Grand potential of free fermions on the body-centred cubic lattice with second neighbours at T = 1/2

The infinite body-centred cubic lattice with second neighbours has a site at each integer (r₁,r₂,r₃). Bonds join sites that differ by (1,0,0), (0,1,0), (0,0,1), (1,1,0), (1,0,1), (0,1,1) or (1,1,1). Spinless fermions hop with the one-particle matrix h, whose elements are −1 on every bond, with site energies 1 measured from the chemical potential. With Boltzmann's constant 1, bound W = 1/2 − T ln 2 − Ω, where Ω is the grand potential per site.

Bounds are rounded outwards (lower ones down, upper ones up), and the gaps between them come from the printed numbers.

Over h's eigenvalues ε, Ω = ⟨ε⟩/2 − T⟨ln 2cosh(ε/2T)⟩. So W is the mean of g(x) = (1/2) ln cosh(√x) over the spectrum of x = h². As a sum of T ln(1 + x/ν²) over Matsubara frequencies ν, g has derivatives of alternating sign. The largest absolute row sum of h is 15, so x ≤ 225.

Summing the squares in a row of hᵏ gives the diagonal of h²ᵏ.
h²: 15×1² = 15; h⁴: 15² + 20×4² + 30×2² + 14×1² = 679; h⁶: 6×54² + 8×48² + 29² + 8×21² + 36×18² + 54×9² + 48×3² + 14×1² = 56781.

For k = 0, 1, …, the moments mₖ = ⟨xᵏ⟩ begin 1, 15, 679, 56781, 6161751, 751039225, 97539116005, 13196140160295. The means of (225 − x)xᵏ begin 210, 2696, 95994, 6613974, 635354750, 71444709620.

A Gauss, Radau or Lobatto rule replaces the spectrum by a few weighted nodes with the same moments up to order K, fixing none, one or both ends of x's range as nodes. The others are the roots of a polynomial that is orthogonal under the weight which vanishes at those ends. The rule integrates a Hermite interpolant of g, whose remainder has one sign, so rules with a node at 0 give lower bounds and the others upper bounds.
K = 1: Lobatto gives (14/15) g(0) + (1/15) g(225), so W ≥ 0.476.
   Gauss gives g(15), so W ≤ 1.591.
K = 2: Radau gives (454/679) g(0) + (225/679) g(679/15), so W ≥ 0.999.
   Radau gives 0.9898 g(1348/105) + 0.01019 g(225) ≈ 1.431 + 0.073, so W ≤ 1.504.
K = 3: Lobatto gives 0.5968 g(0) + 0.3998 g(35.61) + 0.003401 g(225) ≈ 0 + 1.054 + 0.024, so W ≥ 1.078.
   Gauss, from the roots of 227x² − 23298x + 195337, gives 0.9313 g(9.211) + 0.06874 g(93.42) ≈ 1.0915 + 0.3084, so W ≤ 1.400.
K = 4: Radau, from the roots of 195337x² − 26935983x + 479873484, gives 0.4344 g(0) + 0.5331 g(21.02) + 0.03246 g(116.9) ≈ 0 + 1.037 + 0.164, so W ≥ 1.201.
   Radau, from the roots of x² − 87.673x + 668.44, gives 0.9094 g(8.436) + 0.08958 g(79.24) + 0.001025 g(225) ≈ 1.007 + 0.368 + 0.007, so W ≤ 1.382.

Gaps are relative to the last row's midpoint, W ≈ 1.30, and some odd K are skipped.
K | W ≥ | W ≤ | gap/W
5 | 1.222 | 1.349 | 9.8%
6 | 1.260 | 1.341 | 6.2%
7 | 1.268 | 1.327 | 4.5%
8 | 1.284 | 1.324 | 3.1%
10 | 1.293 | 1.315 | 1.7%
12 | 1.297 | 1.309 | 0.92%
14 | 1.3000 | 1.3060 | 0.46%
These rules and 14 exact moments took 0.2 s. The high-temperature series begins 15/4 − 679/24 + 6309/10 − 11638863/560 ≈ −20177, with growing terms. At K = 8, knowing only x ≤ 450 gives W ≤ 1.326, and having no ceiling W ≤ 1.327, which multiply the gap by 1.1 and 1.1.

Now reverse the hopping's sign on the (1,0,1) bonds.
h²: 15×1² = 15; h⁴: 15² + 2×6² + 4×4² + 28×2² + 14×1² = 487; h⁶: 8×36² + 6×30² + 19² + 2×15² + 20×9² + 36×6² + 88×3² + 14×1² = 20301.
The moments become 1, 15, 487, 20301, 976599, 52111225, …, first differing at m₂. At K = 14 the new 1.3012 ≤ W ≤ 1.3025 still overlaps the old range, so which is lower stays open.